Ring puckering of indane

Let x measure the puckering of the five-membered ring in indane (SMILES c1ccc2c(c1)CCC2), as mass-weighted distance from planarity along a relaxed path, in units of 2.3 √u Å. In cm⁻¹, on the whole line,

H = −3.19 d²/dx² + V, V = −1417x² + 781x⁴.

V was fitted to MP2/def2-TZVP energies for |x| ≤ 1.5 (rms error 20 cm⁻¹); the rounded numbers define H. Bound the lowest even and odd levels, E₀ and E₁, and their difference δ. All claims are about this model, not about experiment.

Bounds, including derived ones and any figure marked "at most", are rounded outwards (lower ones down, upper ones up). Ratios and the percentage come from the printed numbers.

V has minima of −642.73 at x = ±0.952, with harmonic quantum 190.2. A tangent to V as a function of x² is an oscillator that lies under it:

V ≈ −643.62 + 0.9836x² + 781(x² − 0.9078)².

Dropping the last term gives E₀ ≥ −641.9, from −643.62 + √(3.19·0.9836). That falls short of the best upper bound below by 99% of the zero-point energy, 93.24. The tangent at x² = 0.913 gives E₁ ≥ −634.9, from −651.02 + 3√(3.19·9.106).

Bazley and Fox keep part of what was dropped: R² ≥ RPR for any projector P. For that take

V = −2530.44 + 1394.6x² + 781(x² − 1.8)².

Its oscillator has states |n⟩ at −2530.44 + 66.6991(2n + 1), and R = x² − 1.8 has ⟨n|R|n⟩ = 0.02391(2n + 1) − 1.8 and ⟨n + 2|R|n⟩ = 0.02391√((n + 1)(n + 2)). The rest of V is 781R². With P on the first N states of a given parity, only finitely many levels move. For N = 1, R|0⟩ = −1.776|0⟩ + 0.03382|2⟩, so the even block is

[−0.1, −46.9; −46.9, −2196.1],

with lowest eigenvalue at least −2198; the first unmoved even level is −1930. The smaller of the two bounds E₀, and is still below the tangent bound. Upper ends in the table are Ritz values in the same N + 1 states.

The width, and δ, are taken from the bounds on E₀ and E₁ before rounding.

N | E₀ | width of E₀ | δ | time
1 | [−2198, −83] | 2100 | ≤ 2100 | 10 ms
3 | [−1666, −318] | 1300 | ≤ 1300 | 10 ms
6 | [−881, −524] | 360 | ≤ 350 | 10 ms
9 | [−550.01, −549.47] | 0.53 | ≤ 0.54 | 20 ms
12 | [−549.4893, −549.4878] | 0.0014 | ≤ 0.0014 | 20 ms
15 | [−549.4879437, −549.4879385] | 5.1×10⁻⁶ | [2.99×10⁻⁵, 3.58×10⁻⁵] | 20 ms
18 | [−549.4879392, −549.4879391] | 2.6×10⁻⁹ | [3.12251×10⁻⁵, 3.12320×10⁻⁵] | 30 ms
21 | [−549.4879392, −549.4879391] | 5.6×10⁻¹¹ | [3.12291×10⁻⁵, 3.12292×10⁻⁵] | 30 ms

The two brackets separate at N = 15. At N = 9 the lower bound on E₀ is off by at most 0.53 and the upper one by at most 0.018. The last row also gives E₂ in [−371.08749, −371.08748] and E₃ in [−371.08224, −371.08223]. Since E₀ < V(0) = 0, the ground state of indane dips at planarity; the higher eigenvalues of the last row's matrices show that exactly 8 levels lie below the barrier. The splitting is 936.22 to 936.23 kHz. E₃ − E₂ is 170 times δ. The semiclassical estimate 190.2·exp(−14.468)/√(eπ) = 3.39×10⁻⁵, with the barrier integral at the harmonic level, is 1.09 times δ.

With the same V and other masses, and R chosen afresh for each:

change | kinetic coefficient | N | E₀ | δ | lower end/3.12291×10⁻⁵
D for H throughout | 2.06 | 25 | [−567.500, −567.499] | [3.4593×10⁻⁷, 3.4594×10⁻⁷] | 0.0111
T for H throughout | 1.52 | 30 | [−577.961, −577.960] | [8.1234×10⁻⁹, 8.1235×10⁻⁹] | 0.000260

Gaps and ratios use the printed bounds unless stated. Intermediate decimals and uncertified values are each rounded from full precision. The final bounds are the row N = 21, and the worked block is the row N = 1.